Local energies for Rydberg atoms with blockade on a wheel with six spokes

The bonds ⟨ij⟩ are 1–2, 1–6, 1–7, 2–3, 2–7, 3–4, 3–7, 4–5, 4–7, 5–6, 5–7, 6–7. Each atom is 0 or 1 (excited, at energy δ), and bonded atoms are never both excited. Each allowed flip has amplitude −g. Enclose the lowest eigenvalue E₀ for
  (a) g = 1; δ = −3
  (b) g = 1; δ = 2

Bounds are rounded outwards (lower ones down, upper ones up). Percentages come from the rounded numbers as printed.

(a) No off-diagonal element is positive, so by Perron–Frobenius some ground state is nonnegative and has every symmetry. Up to the site permutations (1 2 3 4 5 6) and (1 3)(4 6), the amplitudes (with their weights) are ψ₁ on 0000000 (1), ψ₂ on 1000000 (6), ψ₃ on 0000001 (1), ψ₄ on 1010000 (6), ψ₅ on 1001000 (3), ψ₆ on 1010100 (2). The weight w counts the configurations that share an amplitude. H is symmetric for the squared norm Σ wψ², and ⟨H⟩ = Σ wψ(Hψ)/Σ wψ². On the amplitudes, H acts as
  (Hψ)₁ = −6ψ₂ − ψ₃
  (Hψ)₂ = −ψ₁ − 3ψ₂ − 2ψ₄ − ψ₅
  (Hψ)₃ = −ψ₁ − 3ψ₃
  (Hψ)₄ = −2ψ₂ − 6ψ₄ − ψ₆
  (Hψ)₅ = −2ψ₂ − 6ψ₅
  (Hψ)₆ = −3ψ₄ − 9ψ₆
The row sums are −7, −7, −4, −9, −8, −12, so E₀ ≥ −12 (Gershgorin).

For any positive ψ, the lowest level is a weighted average of the entry-by-entry ratios Hψ/ψ, as the overlap of ψ with that nonnegative ground state shows. So the least ratio is a lower bound (Barta), while ⟨H⟩ is an upper bound. ψ = (1, 1, 1, 2, 1, 6) gives Hψ = (−7, −9, −4, −20, −8, −60), with ratios −7, −9, −4, −10, −8, −10. The least gives E₀ ≥ −10, and ⟨H⟩ = (−7 − 54 − 4 − 240 − 24 − 720)/(1 + 6 + 1 + 24 + 3 + 72) = −1049/107 ≤ −9.8037.

ψ = (7, 10, 2, 28, 6, 90) gives Hψ = (−62, −99, −13, −278, −56, −894), with ratios of about −8.86, −9.9, −6.5, −9.93, −9.33, −9.93. The least gives E₀ ≥ −149/15 ≥ −9.9334, and ⟨H⟩ = (−434 − 5940 − 26 − 46704 − 1008 − 160920)/(49 + 600 + 4 + 4704 + 108 + 16200) ≤ −9.9253.

Hence −9.9334 ≤ E₀ ≤ −9.9253, a gap of 0.88% of the trial energy's depth below the best unsymmetrized configuration (at −9). Numerically (uncertified) E₀ ≈ −9.92665, so the lower bound has 83% of the slack.

(b) Now
  (Hψ)₁ = −6ψ₂ − ψ₃
  (Hψ)₂ = −ψ₁ + 2ψ₂ − 2ψ₄ − ψ₅
  (Hψ)₃ = −ψ₁ + 2ψ₃
  (Hψ)₄ = −2ψ₂ + 4ψ₄ − ψ₆
  (Hψ)₅ = −2ψ₂ + 4ψ₅
  (Hψ)₆ = −3ψ₄ + 6ψ₆
The row sums are −7, −2, 1, 1, 2, 3, so E₀ ≥ −7.

ψ = (6, 2, 2, 1, 1, 1) gives Hψ = (−14, −5, −2, −1, 0, 3), with ratios of about −2.33, −2.5, −1, −1, 0, 3. The least gives E₀ ≥ −5/2 = −2.5, and ⟨H⟩ = (−84 − 60 − 4 − 6 + 6)/(36 + 24 + 4 + 6 + 3 + 2) = −148/75 ≤ −1.9733.

ψ = (15, 5, 4, 2, 2, 1) gives Hψ = (−34, −11, −7, −3, −2, 0), with ratios of about −2.27, −2.2, −1.75, −1.5, −1, 0. The least gives E₀ ≥ −34/15 ≥ −2.2667, and ⟨H⟩ = (−510 − 330 − 28 − 36 − 12)/(225 + 150 + 16 + 24 + 12 + 2) = −916/429 ≤ −2.1351.

ψ = (72, 23, 18, 8, 8, 3) gives Hψ = (−156, −50, −36, −17, −14, −6), with ratios of about −2.17, −2.17, −2, −2.125, −1.75, −2. The least gives E₀ ≥ −50/23 ≥ −2.1740, and ⟨H⟩ = (−11232 − 6900 − 648 − 816 − 336 − 36)/(5184 + 3174 + 324 + 384 + 192 + 18) = −1664/773 ≤ −2.1526.

Hence −2.1740 ≤ E₀ ≤ −2.1526, a gap of 0.99% of the trial energy's depth below the best unsymmetrized configuration (at 0). Numerically E₀ ≈ −2.1534, so the lower bound has 96% of the slack.